Anticommuting sets for a compass model on an infinite decorated chain of four sites per cell

Each site has a spin ½ with Pauli matrices X, Y, Z, and a string is a product of these. H is the sum of h over all shifts of the site numbers by multiples of 4. Enclose the ground-state energy per cell, e₀, for
  (a) h = −Y₁Y₃ − X₁X₅ − 2X₂X₃ − Y₂Y₄ − Z₂Z₇ − 3X₃X₄
  (b) h = −4Z₁Z₃ − X₁X₅ − 4X₂X₃ − 2Z₂Z₄ − 2X₂X₇ − 2Y₃Y₄
  (c) h = 3X₁X₃ − 2Z₁Z₅ − Z₂Z₃ − 2X₂X₄ + 3Z₂Z₇ + 3Y₃Y₄

Bounds are rounded outwards (lower ones down, upper ones up). Percentages come from the rounded numbers as printed.

(a) Giving each term its own lowest eigenvalue, e₀ ≥ −9. After averaging the state over shifts, a string and its shifts have the same mean. These terms anticommute:
  Y₁Y₃ with X₁X₅, X₂X₃, X₃X₄
  X₁X₅ with Y₅Y₇
  X₂X₃ with Y₂Y₄, Z₂Z₇
  Y₂Y₄ with Z₂Z₇, X₃X₄
  Z₂Z₇ with Y₅Y₇, X₆X₇, X₇X₈
A sum Σ aP of mutually anticommuting strings squares to Σ a², so it is at least −√(Σ a²). Splitting the terms into such groups,
  −2X₂X₃ − Y₂Y₄ ≥ −√(4 + 1) = −√5
  −Z₂Z₇ − Y₅Y₇ − 3X₇X₈ ≥ −√(1 + 1 + 9) = −√11
  −X₁X₅ ≥ −1
and e₀ ≥ −1 − √5 − √11 ≥ −6.5527.

Putting a = ⟨P⟩ gives Σ⟨P⟩² ≤ 1 on any such set. These inequalities can be added with weights, even where the sets overlap. The weighted sets
  1 × {Y₂Y₄, X₃X₄}
  2 × {Y₁Y₃, X₁X₅}
  4 × {X₂X₃, Y₂Y₄, Z₂Z₇}
  5 × {Z₂Z₇, Y₅Y₇, X₇X₈}
add up to 7⟨Y₁Y₃⟩² + 2⟨X₁X₅⟩² + 4⟨X₂X₃⟩² + 5⟨Y₂Y₄⟩² + 9⟨Z₂Z₇⟩² + 6⟨X₃X₄⟩² ≤ 12. By Cauchy–Schwarz, with each squared coupling divided by its coefficient in that sum,
  ⟨h⟩² ≤ 12·(1/7 + 1/2 + 4/4 + 1/5 + 1/9 + 9/6) = 4352/105,
so e₀ ≥ −6.4380.

For an upper bound, start from the uniform mixture with X₂X₃ = X₃X₄ = X₁X₅ = 1, repeated every four sites. With c = cos θ and s = sin θ, U = exp(iθG/2) has U†PU = cP + i·sPG if P anticommutes with G. Apply U, with all its repeats, for
  G = Y₂X₃Z₄, c₁ = 40/41, s₁ = −9/41
Only products of the fixed strings have nonzero means in the starting state, so ⟨Y₁Y₃⟩ = ⟨Z₂Z₇⟩ = 0, ⟨X₁X₅⟩ = 1, ⟨X₂X₃⟩ = ⟨X₃X₄⟩ = c₁ = 40/41, ⟨Y₂Y₄⟩ = −s₁ = 9/41. This gives ⟨h⟩ = −1 − 2·(40/41) − 9/41 − 3·(40/41) = −250/41 ≤ −6.0975.

Hence −6.4380 ≤ e₀ ≤ −6.0975, a gap of 5.6% of the trial energy's depth below the spectrum's mean (at 0). A ring of 12 sites gives −6.252 (uncertified).

(b) Term by term, e₀ ≥ −15. These terms anticommute:
  Z₁Z₃ with X₁X₅, X₂X₃, Y₃Y₄
  X₁X₅ with Z₅Z₇
  X₂X₃ with Z₂Z₄, Y₃Y₄
  Z₂Z₄ with X₂X₇, Y₃Y₄
  X₂X₇ with Z₅Z₇, Y₇Y₈
Grouping the terms,
  −4X₂X₃ − 4Z₁Z₃ − 2Y₃Y₄ ≥ −√(16 + 16 + 4) = −6
  −2Z₂Z₄ − 2X₂X₇ ≥ −√(4 + 4) = −2√2
  −X₁X₅ ≥ −1
and e₀ ≥ −7 − 2√2 ≥ −9.8285.

The weighted sets
  7 × {X₂X₃, Z₂Z₄, Y₃Y₄}
  5 × {Z₁Z₃, X₂X₃, Y₃Y₄}
  3 × {Z₁Z₃, X₁X₅}
  6 × {X₂X₇, Z₅Z₇, Y₇Y₈}
add up to 14⟨Z₁Z₃⟩² + 3⟨X₁X₅⟩² + 12⟨X₂X₃⟩² + 7⟨Z₂Z₄⟩² + 6⟨X₂X₇⟩² + 18⟨Y₃Y₄⟩² ≤ 21. By Cauchy–Schwarz,
  ⟨h⟩² ≤ 21·(16/14 + 1/3 + 16/12 + 4/7 + 4/6 + 4/18) = 269/3,
so e₀ ≥ −9.4693.

For an upper bound, take these blocks side by side (unnormalized, with Z = 1 on ↑), repeated every four sites:
  5|↑↑⟩ + (−3 + i)|↑↓⟩ − 3|↓↑⟩ + (5 − 2i)|↓↓⟩ on sites 1 and 3, with ⟨X₁⟩ = −64/73, ⟨X₃⟩ = −60/73, ⟨Y₃⟩ = 22/73, ⟨Z₁Z₃⟩ = 35/73
  3|↑↑⟩ + 2i|↑↓⟩ − 2|↓↑⟩ − 3i|↓↓⟩ on sites 2 and 4, with ⟨X₂⟩ = −12/13, ⟨Y₄⟩ = 12/13, ⟨Z₂Z₄⟩ = 5/13
A term's mean is the product of its parts' means in the blocks. This gives ⟨h⟩ = −4·(35/73) − (−64/73)·(−64/73) − 4·(−12/13)·(−60/73) − 2·(5/13) − 2·(−12/13)·(−60/73) − 2·(22/73)·(12/13) ≤ −8.5641.

Hence −9.4693 ≤ e₀ ≤ −8.5641, a gap of 11% of the trial energy's depth below the spectrum's mean (at 0). A ring of 12 sites gives −8.697.

(c) Term by term, e₀ ≥ −14. These terms anticommute:
  X₁X₃ with Z₁Z₅, Z₂Z₃, Y₃Y₄
  Z₁Z₅ with X₅X₇
  Z₂Z₃ with X₂X₄, Y₃Y₄
  X₂X₄ with Z₂Z₇, Y₃Y₄
  Z₂Z₇ with X₅X₇, Y₇Y₈
Grouping the terms,
  −Z₂Z₃ − 2X₂X₄ ≥ −√(1 + 4) = −√5
  3X₅X₇ + 3Z₂Z₇ + 3Y₇Y₈ ≥ −√(9 + 9 + 9) = −3√3
  −2Z₁Z₅ ≥ −2
and e₀ ≥ −2 − 3√3 − √5 ≥ −9.4323.

The weighted sets
  3 × {Z₂Z₃, X₂X₄, Y₃Y₄}
  3 × {X₁X₃, Z₁Z₅}
  1 × {X₂X₄, Z₂Z₇}
  5 × {Z₂Z₇, X₅X₇, Y₇Y₈}
add up to 8⟨X₁X₃⟩² + 3⟨Z₁Z₅⟩² + 3⟨Z₂Z₃⟩² + 4⟨X₂X₄⟩² + 6⟨Z₂Z₇⟩² + 8⟨Y₃Y₄⟩² ≤ 12. By Cauchy–Schwarz,
  ⟨h⟩² ≤ 12·(9/8 + 4/3 + 1/3 + 4/4 + 9/6 + 9/8) = 77,
so e₀ ≥ −√77 ≥ −8.7750.

For an upper bound, take these blocks side by side, repeated every eight sites:
  6|↑↑⟩ − 2i|↑↓⟩ − |↓↓⟩ on sites 1 and 3, with ⟨Z₁⟩ = 39/41, ⟨Y₃⟩ = −24/41, ⟨Z₃⟩ = 31/41, ⟨X₁X₃⟩ = −12/41
  5|↑↑⟩ + 5i|↑↓⟩ + i|↓↑⟩ + |↓↓⟩ on sites 2 and 4, with ⟨Z₂⟩ = ⟨Y₄⟩ = 12/13, ⟨X₂X₄⟩ = 5/13
  |↑⟩ on site 5, with ⟨X₅⟩ = 0, ⟨Z₅⟩ = 1
  |↑⟩ + 4|↓⟩ on site 6, with ⟨X₆⟩ = 8/17, ⟨Z₆⟩ = −15/17
  |↑↑⟩ − |↑↓⟩ + 3|↓↑⟩ + 3|↓↓⟩ on sites 7 and 8, with ⟨X₇⟩ = 0, ⟨Z₇⟩ = −4/5, ⟨X₈⟩ = 4/5, ⟨Y₇Y₈⟩ = −3/5
The terms of h and of its shift by 4 give e₀ ≤ [3·(−12/41) − 2·(39/41) − (12/13)·(31/41) − 2·(5/13) + 3·(12/13)·(−4/5) + 3·(−24/41)·(12/13) − 2·(39/41) − (−15/17)·(−4/5) − 2·(8/17)·(4/5) + 3·(−15/17)·(31/41) + 3·(−3/5)]/2 ≤ −7.6233.

Hence −8.7750 ≤ e₀ ≤ −7.6233, a gap of 15% of the trial energy's depth below the spectrum's mean (at 0). A ring of 12 sites gives −7.955.